The order of the low levels of BH₃⁶⁺ (60° rhombus, R = 1.25 bohr)

Two electrons move in the continuum around fixed nuclei: B, H(1), H(2) and H(3) go round a rhombus of side R, whose angle at B is 60°, where R = 1.25. In atomic units Ĥ = h₁ + h₂ + 1/r₁₂, with h = −∇²/2 − 5/r_B − 1/r_H(1) − 1/r_H(2) − 1/r_H(3). Energies omit the nuclear repulsion, 3·1/1.25 + 2·5/1.25 + 5/2.165 ≈ 12.709. The point group is C2v, with B at (0, 0, 0.54), H(1) at (0, 0.63, −0.54), H(2) at (0, 0, −1.62) and H(3) at (0, −0.63, −0.54). Levels are numbered 1¹A₁, 2¹A₁, … in each sector. How much of their order can be proved?

Bounds are rounded outwards (lower ones down, upper ones up). Gaps come from the printed numbers.

The states of h below −2.28 are counted by the eigenvalues above 1 of its Birman–Schwinger kernel. Expanding that in 1540 Sturmians, with a bound on the rest, shows that eigenvalue number 16 is at most 0.968, so there are only 15: 8×a₁ + 3×b₂ + 3×b₁ + a₂. Gaussian orbitals |i⟩ approximate those, and 6×a₁ + 2×b₂ + 2×b₁ + a₂ more allow for correlation. Bounds on their residuals prove h ≥ Σ eᵢ|i⟩⟨i| − 2.28(1 − P), where P projects on all 26. These are the main ones used below, with their radius about the centre of charge, their mean inverse distance from each kind of centre (which shows where they sit) and their e:

orbital | √⟨r²⟩ | ⟨1/r_B⟩ | ⟨1/r_H(1)⟩ | ⟨1/r_H(2)⟩ | e
1a₁ | 0.635 | 5.00 | 0.81 | 0.46 | −14.573
2a₁ | 0.907 | 1.18 | 1.30 | 0.75 | −6.165
1b₂ | 1.07 | 1.23 | 0.95 | 0.51 | −5.255
1b₁ | 1.09 | 1.30 | 0.76 | 0.48 | −5.023
3a₁ | 1.4 | 1.32 | 0.58 | 0.38 | −4.600
4a₁ | 1.5 | 0.82 | 0.87 | 1.27 | −3.998
2b₂ | 1.4 | 0.84 | 1.00 | 0.64 | −3.595
2b₁ | 1.6 | 0.73 | 0.72 | 0.64 | −3.224
5a₁ | 1.9 | 0.67 | 0.67 | 0.49 | −2.981

Without repulsion a configuration has its bare energy, the sum of its e. A state with an electron outside P is only known to lie above −14.573 − 2.28 = −16.853, a ceiling on every bound from these orbitals. Bazley's projection restores part of the repulsion: by Cauchy–Schwarz, 1/r₁₂ is at least the operator that is (Q r₁₂ Q)⁻¹ on a set Q of configurations and 0 elsewhere, so that replacement lowers every level. Here Q holds all 676 products, and the true Ĥ in the same space gives upper bounds (13 s). Each gap is relative to the level's distance below the one-electron ion at −14.569.

level | leading configuration (uncertified) | its bare energy | lower | upper | gap
1¹A₁ | (1a₁)² 98% | −14.573 − 14.573 = −29.146 | −26.464 | −26.158 | 2.6%
1³A₁ | 1a₁ 2a₁ 98% | −14.573 − 6.165 = −20.738 | −19.792 | −19.774 | 0.35%
2¹A₁ | 1a₁ 2a₁ 95% | −14.573 − 6.165 = −20.738 | −19.697 | −19.651 | 0.91%
1³B₂ | 1a₁ 1b₂ 97% | −14.573 − 5.255 = −19.828 | −18.794 | −18.767 | 0.64%
1¹B₂ | 1a₁ 1b₂ 94% | −14.573 − 5.255 = −19.828 | −18.720 | −18.673 | 1.1%
1³B₁ | 1a₁ 1b₁ 97% | −14.573 − 5.023 = −19.596 | −18.513 | −18.486 | 0.69%
1¹B₁ | 1a₁ 1b₁ 94% | −14.573 − 5.023 = −19.596 | −18.420 | −18.370 | 1.3%
2³A₁ | 1a₁ 3a₁ 95% | −14.573 − 4.600 = −19.173 | −18.176 | −18.149 | 0.75%
3¹A₁ | 1a₁ 3a₁ 93% | −14.573 − 4.600 = −19.173 | −18.059 | −17.985 | 2.2%
3³A₁ | 1a₁ 4a₁ 93% | −14.573 − 3.998 = −18.571 | −17.883 | −17.859 | 0.73%
4¹A₁ | 1a₁ 4a₁ 90% | −14.573 − 3.998 = −18.571 | −17.826 | −17.780 | 1.4%
2³B₂ | 1a₁ 2b₂ 97% | −14.573 − 3.595 = −18.168 | −17.419 | −17.354 | 2.3%
2¹B₂ | 1a₁ 2b₂ 94% | −14.573 − 3.595 = −18.168 | −17.384 | −17.292 | 3.4%
2³B₁ | 1a₁ 2b₁ 98% | −14.573 − 3.224 = −17.797 | −17.144 | −17.086 | 2.3%
2¹B₁ | 1a₁ 2b₁ 96% | −14.573 − 3.224 = −17.797 | −17.120 | −17.046 | 3.0%
4³A₁ | 1a₁ 5a₁ 95% | −14.573 − 2.981 = −17.554 | −16.963 | −16.925 | 1.6%
5¹A₁ | 1a₁ 5a₁ 93% | −14.573 − 2.981 = −17.554 | −16.949 | −16.900 | 2.1%

The same calculation puts every other level at −16.878 or above, so exactly 9·1 + 8·3 = 33 states lie lower, counting each level's spin and spatial degeneracy. The proved order is 1¹A₁ < 1³A₁ < 2¹A₁ < 1³B₂ < 1¹B₂ < 1³B₁ < 1¹B₁ < 2³A₁ < 3¹A₁ < 3³A₁ < 4¹A₁ < {2³B₂, 2¹B₂} < {2³B₁, 2¹B₁} < {4³A₁, 5¹A₁}, with overlapping enclosures in braces.

Separate Temple–Lehmann bounds with correlated Gaussians narrow 1¹A₁ to [−26.1737236, −26.1737088], 1³A₁ to [−19.777140, −19.776885], 2¹A₁ to [−19.6592, −19.6569], 1³B₂ to [−18.773291, −18.772867], 3¹A₁ to [−18.0081, −18.0031] and 4¹A₁ to [−17.804, −17.791].

Where one configuration makes up at least half of both a triplet and a singlet of the same symmetry, the best of these enclosures test Hund's rule. The means are those of the pure configuration in each spin:

configuration | levels | ⟨r₁₂⟩ | ⟨1/r₁₂⟩ | singlet − triplet | lower level
1a₁ 2a₁ | 1³A₁, 2¹A₁ | 1.17, 1.14 | 1.00, 1.17 | [0.117685, 0.120240] | triplet
1a₁ 1b₂ | 1³B₂, 1¹B₂ | 1.07, 1.02 | 1.12, 1.28 | [0.052867, 0.100291] | triplet
1a₁ 1b₁ | 1³B₁, 1¹B₁ | 1.03, 0.975 | 1.17, 1.35 | [0.066, 0.143] | triplet
1a₁ 3a₁ | 2³A₁, 3¹A₁ | 1.12, 1.08 | 1.07, 1.29 | [0.1409, 0.1729] | triplet
1a₁ 4a₁ | 3³A₁, 4¹A₁ | 1.79, 1.77 | 0.722, 0.818 | [0.055, 0.092] | triplet
1a₁ 2b₂ | 2³B₂, 2¹B₂ | 1.54, 1.52 | 0.800, 0.860 | [−0.030, 0.127] | undecided
1a₁ 2b₁ | 2³B₁, 2¹B₁ | 1.74, 1.73 | 0.700, 0.736 | [−0.034, 0.098] | undecided
1a₁ 5a₁ | 4³A₁, 5¹A₁ | 1.88, 1.88 | 0.638, 0.660 | [−0.024, 0.063] | undecided